Bazley against Temple for masses 1/2, 1 and 50 and charges −3/2, −1 and 3

In the 3D continuum (ħ = 1), three particles with masses 1/2, 1 and 50 and charges −3/2, −1 and 3 have
H = p₁² + p₂²/2 + p₃²/100 + 3/(2r₁₂) − 9/(2r₁₃) − 3/r₂₃.
E is the bottom of the spectrum at zero total momentum.

Final and intermediate bounds are rounded outwards (lower ones down, upper ones up), with the masses around a fixed centre rounded up. Gaps come from the printed bounds.

1. Bazley's projection. Since p₃² = (p₁ + p₂)² = −p₁²/2 + p₂²/3 + (2/3)((3/2)p₁ + p₂)², the kinetic energy is at least that of masses 0.503 and 0.994 around a fixed centre. Without 3/(2r₁₂) the ground state is exp(−2.2635r₁₃ − 2.982r₂₃), at −5.092875 − 4.473 = −9.565875, and the next level is 3.35475 higher. That alone gives E ≥ −9.566. The bare ground state has ⟨r₁₂⟩ = 3/4.527 + 3/5.964 − (3·2.2635² + 7·2.2635·2.982 + 3·2.982²)/(2·5.2455³) ≤ 0.8564, so by Cauchy–Schwarz 3/(2r₁₂) is at least (3/2)/0.8564 times its projector. That lifts this one state and leaves the next level where it is.
E ≥ −9.565875 + min((3/2)/0.8564, 3.35475) ≥ −7.815. It also shows that H's second level is at least −6.212.

2. Unscreened exponents. For ψ = exp(−2.23r₁₃ − 2.94r₂₃),
Hψ/ψ = −9.430865 + 0.0046/r₁₃ − 0.0012/r₂₃ + 3/(2r₁₂) − 0.131124·cos θ, with θ the angle at 3.
1/r₁₃ has mean and standard deviation 2.23, and 1/r₂₃ has 2.94; cos θ has mean 0 and variance 1/3. These are independent. Particle 2's cloud has the potential 1/r − (2.94 + 1/r)e^(−5.88r), and ⟨1/r₁₂²⟩ = ∫k dk/((1 + k²/19.8916)(1 + k²/34.5744))².
⟨1/r₁₂⟩ = 2.23·2.94·(2.23² + 3·2.23·2.94 + 2.94²)/5.17³ ≈ 1.5791756
⟨1/r₁₂²⟩ = 2·6.5562²·13.6165/3.6707² − 8·6.5562⁴·ln(2.94/2.23)/3.6707³ ≈ 4.2721485, so Var(1/r₁₂) ≈ 1.77835
⟨1/(r₁₂r₁₃)⟩ = 2.23²·2.94·8.11/5.17² ≈ 4.4360540, so their covariance is about 0.914492
⟨1/(r₁₂r₂₃)⟩ = 2.94²·2.23·7.4/5.17² ≈ 5.3364219, so their covariance is about 0.693646
⟨cos θ/r₁₂⟩ = 6.5562²/5.17³ ≈ 0.311052
H's mean is −9.430865 + 0.0046·2.23 − 0.0012·2.94 + (3/2)·1.5791756, between −7.056 and −7.055, so E ≤ −7.055. Its variance, about (0.0046·2.23)² + (0.0012·2.94)² + 0.131124²/3 + (9/4)·1.77835 + 0.0138·0.914492 − 0.0036·0.693646 − 0.393372·0.311052, is at most 3.895.
Temple's inequality, mean − variance/(second level − mean), gives E ≥ −7.056 − 3.895/(7.055 − 6.212) ≥ −11.677.

3. Screened exponents. For ψ = exp(−1.9r₁₃ − 2.6r₂₃),
Hψ/ψ = −7.0937 − 0.662/r₁₃ − 0.348/r₂₃ + 3/(2r₁₂) − 0.0988·cos θ.
1/r₁₃ has mean and standard deviation 1.9, and 1/r₂₃ has 2.6.
⟨1/r₁₂⟩ = 1.9·2.6·(1.9² + 3·1.9·2.6 + 2.6²)/4.5³ ≈ 1.36558
⟨1/r₁₂²⟩ = 2·4.94²·10.37/3.15² − 8·4.94⁴·ln(2.6/1.9)/3.15³ ≈ 3.19804, so Var(1/r₁₂) ≈ 1.3332
⟨1/(r₁₂r₁₃)⟩ = 1.9²·2.6·7.1/4.5² ≈ 3.29089, so their covariance is about 0.69629
⟨1/(r₁₂r₂₃)⟩ = 2.6²·1.9·6.4/4.5² ≈ 4.05934, so their covariance is about 0.50883
⟨cos θ/r₁₂⟩ = 4.94²/4.5³ ≈ 0.26780
H's mean is −7.0937 − 0.662·1.9 − 0.348·2.6 + (3/2)·1.36558, between −7.208 and −7.207, so E ≤ −7.207. Its variance, about (0.662·1.9)² + (0.348·2.6)² + 0.0988²/3 + (9/4)·1.3332 − 1.986·0.69629 − 1.044·0.50883 − 0.2964·0.26780, is at most 3.411.
Temple's inequality gives E ≥ −7.208 − 3.411/(7.207 − 6.212) ≥ −10.637.

4. Retuned exponents, aimed at Temple's bound. For ψ = exp(−2r₁₃ − 2.78r₂₃),
Hψ/ψ = −7.981484 − 0.46/r₁₃ − 0.1644/r₂₃ + 3/(2r₁₂) − 0.1112·cos θ.
1/r₁₃ has mean and standard deviation 2, and 1/r₂₃ has 2.78.
⟨1/r₁₂⟩ = 2·2.78·(2² + 3·2·2.78 + 2.78²)/4.78³ ≈ 1.446232
⟨1/r₁₂²⟩ = 2·5.56²·11.7284/3.7284² − 8·5.56⁴·ln(2.78/2)/3.7284³ ≈ 3.588679, so Var(1/r₁₂) ≈ 1.4971
⟨1/(r₁₂r₁₃)⟩ = 2²·2.78·7.56/4.78² ≈ 3.679347, so their covariance is about 0.78688
⟨1/(r₁₂r₂₃)⟩ = 2.78²·2·6.78/4.78² ≈ 4.586628, so their covariance is about 0.56610
⟨cos θ/r₁₂⟩ = 5.56²/4.78³ ≈ 0.28305
H's mean is −7.981484 − 0.46·2 − 0.1644·2.78 + (3/2)·1.446232, between −7.190 and −7.189, so E ≤ −7.189. Its variance, about (0.46·2)² + (0.1644·2.78)² + 0.1112²/3 + (9/4)·1.4971 − 1.38·0.78688 − 0.4932·0.56610 − 0.3336·0.28305, is at most 2.969.
Temple's inequality gives E ≥ −7.190 − 2.969/(7.189 − 6.212) ≥ −10.229.

Result: −7.815 ≤ E ≤ −7.207. Relative to the trial state's total binding, 7.207, the gaps are 32.7% (no repulsion), 8.4% (Bazley), 62.0% (Temple, unscreened exponents), 47.6% (Temple, screened exponents) and 41.9% (Temple, retuned exponents). A large basis gives −7.286 (uncertified), 0.529 above the lower bound and 0.079 below the upper. By Eckart's inequality, the ground state's weight in exp(−1.9r₁₃ − 2.6r₂₃) is at least (7.207 − 6.212)/(7.815 − 6.212) ≥ 0.62.